Handy–Bessis bounds for a superconducting island with Josephson energy −5 cos φ − 10 sin φ + 20 cos 2φ

A superconducting island has H = 4n² + V in units of its charging energy e²/2C, with V = −5 cos φ − 10 sin φ + 20 cos 2φ. The phase φ has period 2π, and n = −i d/dφ counts Cooper pairs, with no cut-off. V has a local minimum of −30.1 at φ ≈ 1.52; a local minimum of −10.2 at φ ≈ −1.50; a local maximum of 15.7 at φ ≈ −0.134; a local maximum of 25.6 at φ ≈ −3.02. Bound the lowest level, E₀.

Bounds, including derived ones, are rounded outwards (lower ones down, upper ones up). Widths come from the printed numbers.

The lowest state has no node, so cₜ = ∫ψ cos tφ dφ and sₜ = ∫ψ sin tφ dφ are the moments of a positive measure. For a test function h, (H − E)h = R with
  R = −4h″ + (−5 cos φ − 10 sin φ + 20 cos 2φ − E)h.
At E = E₀, ∫Rψ dφ = 0. Taking h = cos tφ and sin tφ gives
  10cₜ₊₂ − 2.5cₜ₊₁ + [4t² − E]cₜ − 2.5cₜ₋₁ + 10cₜ₋₂ − 5sₜ₊₁ + 5sₜ₋₁ = 0
  5cₜ₊₁ − 5cₜ₋₁ + 10sₜ₊₂ − 2.5sₜ₊₁ + [4t² − E]sₜ − 2.5sₜ₋₁ + 10sₜ₋₂ = 0
With c₀ = 1, in terms of E, c₁, s₁ and s₂,
  c₂ = 0.05E + 0.25c₁ + 0.5s₁
  s₃ = 0.5 − 0.025E − 0.125c₁ + 0.35s₁ + 0.1Es₁ + 0.25s₂
  c₃ = (20 + E − 107c₁ + 8Ec₁ + 10s₁ + 40s₂)/80
  s₄ = (−E + 91c₁ − 4Ec₁ + 22s₁ + 2Es₁ − 143s₂ + 8Es₂)/80
  c₄ = (−1100 − 143E + 8E² − 875c₁ + 80Ec₁ − 1750s₁ + 160Es₁ + 400s₂)/1600

Their Toeplitz matrix must be positive. Where that fails, some h has R > 0, which the integral above forbids at E₀. At E = −23,
  h = 1.6 − sin φ − cos 2φ
  h″ = sin φ + 4 cos 2φ
  R = 31.8 − 5.5 cos φ − 38 sin φ − 12 cos 2φ + 2.5 sin 2φ + 2.5 cos 3φ − 5 sin 3φ − 10 cos 4φ
R is positive, with minimum 0.50 at φ ≈ 1.49. As h > 0 too, the local energy E + R/h exceeds E, and E₀ > −23 (Barta).
At E = −18.8,
  h = 6.3 + 0.2 cos φ + 0.6 sin φ − 5 cos 2φ − 0.6 cos 3φ + cos 4φ
  h″ = −0.2 cos φ − 0.6 sin φ + 20 cos 2φ + 5.4 cos 3φ − 16 cos 4φ
  R = 64.94 − 18.44 cos φ − 80.32 sin φ − 34 cos 2φ − 5.5 sin 2φ − 20.88 cos 3φ + 36 sin 3φ + 34.3 cos 4φ + 3 sin 4φ − 8.5 cos 5φ − 5 sin 5φ + 10 cos 6φ
R is positive, with minimum 0.59 at φ ≈ 2.35. Also h > 0, so E₀ > −18.8.
At E = −16,
  h = 3.5 − 2 cos φ − 16 sin φ + 0.6 sin 2φ + cos 3φ + 2 sin 3φ − cos 4φ
  h″ = 2 cos φ + 16 sin φ − 2.4 sin 2φ − 9 cos 3φ − 18 sin 3φ + 16 cos 4φ
  R = 141 − 70.5 cos φ − 176.5 sin φ − 27.5 cos 2φ + 69.2 sin 2φ + 37.5 cos 3φ − 62.5 sin 3φ − 72.5 cos 4φ − 4 sin 4φ + 12.5 cos 5φ + 25 sin 5φ − 10 cos 6φ
R is positive, with minimum 1.4 at φ ≈ 1.92. Here h changes sign at φ ≈ 0.182 and 2.71. Kept only where h < 0, so that hR < 0, the test function is a trial state of energy below E, so E₀ < −16.
The table has the best bounds found as more moments are used, each with an exactly checked h. Diagonalization guides the search for E. The interval's width is relative to the first excitation energy, E₁ − E₀ ≈ 18.0.

moments up to | matrix size | E₀ | width | seconds
harmonic 2 | 3 | [−30.2, 25.9] | 3.1 | 0.02
harmonic 4 | 5 | [−21.8, 3.8] | 1.4 | 0.03
harmonic 6 | 7 | [−18.5, −16.6] | 0.11 | 0.03
harmonic 8 | 9 | [−17.81, −17.66] | 0.0083 | 0.05
harmonic 10 | 11 | [−17.7389, −17.7328] | 3.4×10⁻⁴ | 0.07
harmonic 12 | 13 | [−17.73590, −17.73571] | 1.1×10⁻⁵ | 0.1
harmonic 14 | 15 | [−17.7358065, −17.7358030] | 1.9×10⁻⁷ | 0.1
harmonic 16 | 17 | [−17.7358048, −17.7358046] | 1.1×10⁻⁸ | 0.2

Perturbation theory about the free island multiplies its lowest state by 1 + h₁ + h₂ + …, with
  h₁ = 1.25 cos φ + 2.5 sin φ − 1.25 cos 2φ
  h₂ = (−4500 cos φ + 9000 sin φ − 675 cos 2φ + 900 sin 2φ − 500 cos 3φ − 1000 sin 3φ + 225 cos 4φ)/1152
Its partial sums, of the terms as rounded, compare with the best bounds on E₀ as follows.

order | energy term | sum | (sum − nearer bound)/(E₁ − E₀)
0 and 1 | 0 | 0 | 0.99
2 | −225/8 ≈ −28.13 | −28.13 | −0.58
3 | −1125/32 ≈ −35.16 | −63.29 | −2.5
4 | ≈ −46.56 | −109.85 | −5.1
5 | ≈ 284.07 | 174.22 | 11

Let E* be the lowest level for V = −5 cos φ − 5 sin φ + 20 cos 2φ. With test functions h,
  R = −4h″ + (−5 cos φ − 5 sin φ + 20 cos 2φ − E)h
  10cₜ₊₂ − 2.5cₜ₊₁ + [4t² − E]cₜ − 2.5cₜ₋₁ + 10cₜ₋₂ − 2.5sₜ₊₁ + 2.5sₜ₋₁ = 0
  2.5cₜ₊₁ − 2.5cₜ₋₁ + 10sₜ₊₂ − 2.5sₜ₊₁ + [4t² − E]sₜ − 2.5sₜ₋₁ + 10sₜ₋₂ = 0
  c₂ = 0.05E + 0.25c₁ + 0.25s₁
  s₃ = (20 − E − 5c₁ + 43s₁ + 8Es₁ + 20s₂)/80
  c₃ = (20 + E − 107c₁ + 8Ec₁ + 5s₁ + 20s₂)/80
At E = −19,
  h = 1.8 − sin φ − cos 2φ
  h″ = sin φ + 4 cos 2φ
  R = 26.7 − 6.5 cos φ − 24.5 sin φ − 1.5 cos 2φ + 2.5 sin 2φ + 2.5 cos 3φ − 7.5 sin 3φ − 10 cos 4φ
R is positive, with minimum 0.84 at φ ≈ 1.49. Also h > 0, so E* > −19.
Moments up to harmonic 16 put E* in [−13.1848246, −13.1848245], and E* − E₀ in [4.5509800, 4.5509803].